Bounds on the magnetization of the Hubbard model with correlated hopping on the diamond chain at n = 1

Spin-½ electrons move on an infinite one-dimensional lattice with sites A, B and C in each cell. Each cell's bonds, with the far end's cell offset in brackets, are A–B, A–C, B–A(1), C–A(1). Coordination numbers are 4 for A, and 2 for B and C.

  H = Σ_bonds [−t T_ij + κ(X_ij + X_ji)] + Σ_sites U d_i,

with T_ij = Σ_σ (c†_iσ c_jσ + h.c.), n_i = n_i↑ + n_i↓, d_i = n_i↑ n_i↓ and X_ij = Σ_σ (c†_iσ c_jσ + h.c.) n_i,−σ. Here t = 1, κ = 0.8 and U = 8. There is n = 1 electron per site. Let m be twice the total Sᶻ per site, and e(m) the lowest energy per site at that m. How large can m be in a ground state, with and without a field term −b m?

Bounds are rounded outwards (lower ones down, upper ones up), the lines' intercepts down and trial values Φ up; a tiny safety margin can shift even round values. Percentages come from the printed numbers, and the percentage of saturation is rounded up.

Lower bounds come from Anderson's argument. In a symmetry-averaged state equivalent terms have equal means, so one cell of H − μ Σ n_i − 2bSᶻ has the same mean as any cluster operator h with the same total coefficient for each type of term. That mean is at least the lowest level of h over all particle numbers. The equivalent sites are B ~ C. The coefficients are optimized on the sites A0 B0 C0 A1, and then on A0 B0 C0 A1 B1 C1 A2 B2, in 18 s a point. Sites are named by position, so B1 is site B of cell 1. Upper bounds are from matrix-product states of bond dimension up to 56. The gap between the two is given relative to the energy 0.0163 that the lowest trial state gains over uncorrelated sites, filled at random so as to minimize just the on-site terms. These have energy 0.

At m = 1/9, with sites numbered from 1 as listed, the coefficients on four sites, at μ = 4.01 and b = 0.01, round to
  h = −4(T_12 + T_13 + T_24 + T_34)/4 + 3.2(X_12 + X_13 + X_42 + X_43)/4 + 3.2(X_21 + X_24 + X_31 + X_34)/4 + 8(d_1 + d_4)/2 + 16(d_2 + d_3)/2 − 4.01(n_1 + n_4)/2 − 8.02(n_2 + n_3)/2 − 0.02(Sᶻ_1 + Sᶻ_4)/2 − 0.04(Sᶻ_2 + Sᶻ_3)/2.
With 0, 1, 2, … electrons the lowest levels are about 0.00, −5.25, −9.49, −11.28, −12.112, −10.62, −8.67, −4.62, −0.06. The proved minimum gives e ≥ [−12.1116 + 4.01 × 3 + 0.01 × 1/3]/3 ≥ −0.0261.

At m = 7/9, the coefficients on four sites, at μ = 4.16 and b = 0.04, round to
  h = −4(T_12 + T_13 + T_24 + T_34)/4 + 3.2(X_12 + X_13 + X_42 + X_43)/4 + 3.2(X_21 + X_24 + X_31 + X_34)/4 + 8(d_1 + d_4)/2 + 16(d_2 + d_3)/2 − 4.16(n_1 + n_4)/2 − 8.32(n_2 + n_3)/2 − 0.08(Sᶻ_1 + Sᶻ_4)/2 − 0.16(Sᶻ_2 + Sᶻ_3)/2.
The levels are about 0.00, −5.41, −9.76, −11.71, −12.600, −11.23, −9.29, −5.41, −0.96. The proved minimum gives e ≥ [−12.6001 + 4.16 × 3 + 0.04 × 7/3]/3 ≥ −0.0090. Keeping more decimals of the minimum gives −0.0089.

The table's other lower bounds, including all those on 8 sites, come from separate certificates that are not shown. Unless stated otherwise, what follows uses the better lower bound in each row. Full polarization is m = 1. Each certificate holds at every m, as a line of slope b below e(m).
m | lower bound, 4 sites | lower bound, 8 sites | upper bound | gap | the better bound's line
0 | −0.0264 | −0.0172 | −0.0163 | 5.5% | −0.0172
1/9 | −0.0261 | −0.0172 | −0.0163 | 5.5% | −0.0172
1/3 | −0.0223 | −0.0167 | −0.0163 | 2.5% | −0.0197 + 0.009m
5/9 | −0.0174 | −0.0127 | −0.0121 | 3.7% | −0.0261 + 0.024m
2/3 | −0.0134 | −0.0099 | −0.0094 | 3.1% | −0.0273 + 0.026m
7/9 | −0.0089 | −0.0069 | −0.0065 | 2.5% | −0.0303 + 0.03m
The fully polarized state is a single product state, with e(1) = 0 exactly.

Without a field, no line may lie above a trial energy at the ground state's m. Here the state with m = 0 reaches −0.0163, so m ≤ (−0.0163 + 0.0197)/0.009 ≤ 0.38. That is 38% of saturation at most. By convexity and spin reversal e(0) is the minimum, so full polarization costs at least 0.0000 + 0.0163 = 0.0163 and at most 0.0000 + 0.0172 = 0.0172 per site. To beat the state with m = 7/9, saturation needs b ≥ (0.0000 + 0.0065)/(2/9) ≥ 0.029.

In a field, m minimizes e − bm. A line a + sm and a trial value Φ of e − bm then require a + (s − b)m ≤ Φ.
  At b = 0.02 the state with m = 5/9 reaches −0.0232, so m ≥ (−0.0232 + 0.0197)/(0.009 − 0.02) ≥ 0.31 and m ≤ (−0.0232 + 0.0273)/(0.026 − 0.02) ≤ 0.69.

Convexity also brackets the field that holds a given m between chords (lower limits under 0.01 are left out):
  m = 1/9: b ≤ (−0.0163 + 0.0172)/(2/9) ≤ 0.01
  m = 1/3: b ≤ (−0.0121 + 0.0167)/(2/9) ≤ 0.03
  m = 5/9: b ≥ (−0.0127 + 0.0163)/(2/9) ≥ 0.01 and b ≤ (−0.0065 + 0.0127)/(2/9) ≤ 0.03
  m = 2/3: b ≥ (−0.0099 + 0.0121)/(1/9) ≥ 0.01 and b ≤ (0.0000 + 0.0099)/(1/3) ≤ 0.03
  m = 7/9: b ≥ (−0.0069 + 0.0121)/(2/9) ≥ 0.02 and b ≤ (0.0000 + 0.0069)/(2/9) ≤ 0.04